Ground-state bootstrap of a chain of quartic oscillators

On the whole of ℝ³, with ħ = 1, H = 0.5p_x² + p_y² + 0.5p_z² + V and
  V = 0.1(x⁴ + y⁴ + z⁴) − 0.25yz + 0.25(x² − y²)².
Bound the ground energy E₀ on both sides.

Bounds, including derived ones, are rounded outwards (lower ones down, upper ones up). Widths, growth factors and percentages come from the printed numbers, and keep two significant digits.

Expanded, V = 0.35x⁴ − 0.5x²y² + 0.35y⁴ + 0.1z⁴ − 0.25yz. The ground state is invariant under x → −x and (y, z) → (−y, −z). The partial derivatives of V are
  V_x = 1.4x³ − xy²
  V_y = −x²y + 1.4y³ − 0.25z
  V_z = 0.4z³ − 0.25y
Stationarity, ⟨[H, O]⟩ = 0, gives
  O = xp_x: ⟨p_x²⟩ = 1.4⟨x⁴⟩ − ⟨x²y²⟩
  O = yp_y: ⟨p_y²⟩ = −0.5⟨x²y²⟩ + 0.7⟨y⁴⟩ − 0.125⟨yz⟩
  O = zp_z: ⟨p_z²⟩ = 0.4⟨z⁴⟩ − 0.25⟨yz⟩
  O = 0.5yp_z − zp_y: ⟨x²yz⟩ − 1.4⟨y³z⟩ + 0.2⟨yz³⟩ − 0.125⟨y²⟩ + 0.25⟨z²⟩ = 0
So E₀ = ⟨ε⟩, with ε = 1.05x⁴ − 1.5x²y² + 1.05y⁴ + 0.3z⁴ − 0.5yz.

Every state has ⟨O†O⟩ ≥ 0, and the ground state also has ⟨O†[H, O]⟩ ≥ 0, as O cannot lower its energy. For O = ∂_x + W, with a polynomial W, these are ⟨P⟩ ≥ 0 and ⟨N⟩ ≥ 0, where
  P = xV_x + W² − W_x, N = ½V_xx − 2WV_x + 0.5W_x² + W_y² + 0.5W_z², and likewise in the other variables, with their own ⟨p²⟩ from above as the first term of P.

From below:
  O = ∂_x + 0.5x: P₁ = 1.4x⁴ − x²y² + 0.25x² − 0.5
  O = ∂_y + 0.5y − 0.2z: P₂ = −0.5x²y² + 0.7y⁴ + 0.25y² − 0.325yz + 0.04z² − 0.5
  O = ∂_z − 0.2y + 0.6z: P₃ = 0.4z⁴ + 0.04y² − 0.49yz + 0.36z² − 0.6
  ε − 0.5P₁ − P₂ − 0.5P₃ = 0.35x⁴ − 0.5x²y² + 0.35y⁴ + 0.1z⁴ − 0.125x² − 0.27y² + 0.07yz − 0.22z² + 1.05
This equals 0.63 + Σ vᵀGv, where the positive pivots of G's Gaussian elimination show that it is a sum of squares:
  v = (z², y², x², 1), G = [0.1, 0, 0, −0.127; 0, 0.35, −0.25, −0.154; 0, −0.25, 0.35, −0.0625; −0.127, −0.154, −0.0625, 0.42], pivots ≈ 0.10, 0.35, 0.17, 0.017
  v = (z, y), G = [0.034, 0.035; 0.035, 0.038], pivots ≈ 0.034, 0.0020
Hence E₀ ≥ 0.63.

From above:
  O = ∂_x + 2.5x: N₄ = −7x⁴ + 5x²y² + 2.1x² − 0.5y² + 3.125
  O = ∂_y + 1.8y − 0.1z: N₅ = 3.6x²y² − 0.2x²yz − 5.04y⁴ + 0.28y³z − 0.5x² + 2.1y² + 0.9yz − 0.05z² + 3.245
  O = ∂_z − 0.1y + 1.3z: N₆ = 0.08yz³ − 1.04z⁴ − 0.05y² + 0.65yz + 0.6z² + 0.855
  −ε − 0.2N₄ − 0.3N₅ − 0.4N₆ = 0.35x⁴ − 0.58x²y² + 0.06x²yz + 0.462y⁴ − 0.084y³z − 0.032yz³ + 0.116z⁴ − 0.27x² − 0.51y² − 0.03yz − 0.225z² − 1.9405
This equals −2.9 + vᵀGv:
  v = (z², yz, y², x², 1), G = [0.116, −0.016, −0.02, 0, −0.1125; −0.016, 0.04, −0.042, 0.03, −0.015; −0.02, −0.042, 0.462, −0.29, −0.255; 0, 0.03, −0.29, 0.35, −0.135; −0.1125, −0.015, −0.255, −0.135, 0.9595], pivots ≈ 0.12, 0.038, 0.41, 0.17, 0.027
Hence E₀ ≤ 2.9.

Give weight 1 to x, y and z and weight 2 to each momentum. Both conditions, for all O up to a total weight, and stationarity, for products of two such O, form a semidefinite program in the moments. Its least and greatest ⟨H⟩ bound E₀, and its duals are checked exactly. The width between the bounds is relative to the zero-point energy, E₀ − min V ≈ 1.45.

constraints | free moments | lower | upper | width | seconds
⟨V⟩ with position moments only | 13 | −0.0597 | none | — | 0.04
weight 2, without ⟨O†[H, O]⟩ ≥ 0 | 12 | 0.75 | none | — | 0.05
weight 2 (13 operators) | 12 | 0.75 | 2.71 | 1.4 | 0.05
weight 3 (32 operators) | 32 | 1.3838 | 1.493 | 0.075 | 0.1
weight 4 (71 operators) | 65 | 1.39278 | 1.3960 | 0.0022 | 0.8
weight 5 (140 operators) | 129 | 1.3929256 | 1.392940 | 9.9×10⁻⁶ | 7
weight 6 (259 operators) | 225 | 1.39292702 | 1.39292717 | 1.0×10⁻⁷ | 89

Trial states give E₀ ≤ 1.411 (Hartree product) and E₀ ≤ 1.39292706 (24 oscillator states a variable). The bootstrap's upper bound passes the first at weight 4.

With constraints left out at weight 4, each bound's distance from the opposite end of the best interval, [1.39292702, 1.39292706], grows by the factor in brackets:

restriction | lower | upper
momenta appear in no product | 1.375 (×120) | 2.66 (×410)
no product of two momenta | 1.3918 (×7.7) | 1.3963 (×1.1)
no O above weight 2 mixes three variables | 1.39277 (×1.1) | 1.3961 (×1.0)
⟨O†O⟩ only without momenta | 0.95 (×3000) | 1.64 (×80)
no O of weight 4 acts on z | 1.3916 (×9.0) | 1.409 (×5.2)

The same constraints bound other means. The further columns are uncertified.

mean of | certified at weight 4 | a loose optimum at weight 2, without ⟨O†[H, O]⟩ ≥ 0 | Hartree product state
x² | [0.4821, 0.4876] | 0.9603 | 0.47
y² | [0.5786, 0.5836] | 1.07 | 0.57
z² | [0.6301, 0.6328] | 0.95 | 0.62
x²y² | [0.3182, 0.3248] | 1.03 | 0.27
yz | [0.0705, 0.0732] | 0.29 | 0 within 10⁻⁴
x²z² | [0.3039, 0.3110] | 0.91 | 0.29
x⁴ | [0.6164, 0.6210] | 0.9221 | 0.59
p_x² | [0.5435, 0.5462] | 0.26 | 0.55

The loose optimum has ⟨x⁴⟩/⟨x²⟩² = 1.00, as if |x| took a single value, while the true ratio is in [2.592, 2.672]. A Gaussian with variances 0.44, 0.53 and 0.59 gives E₀ ≤ 1.4538, above the best upper bound by 4.2% of the zero-point energy. The harmonic approximation min V + ½Σω, with min V ≈ −0.060 and ω ≈ 0.60, 0.83, 1.83, gives 1.57, which is provably too high.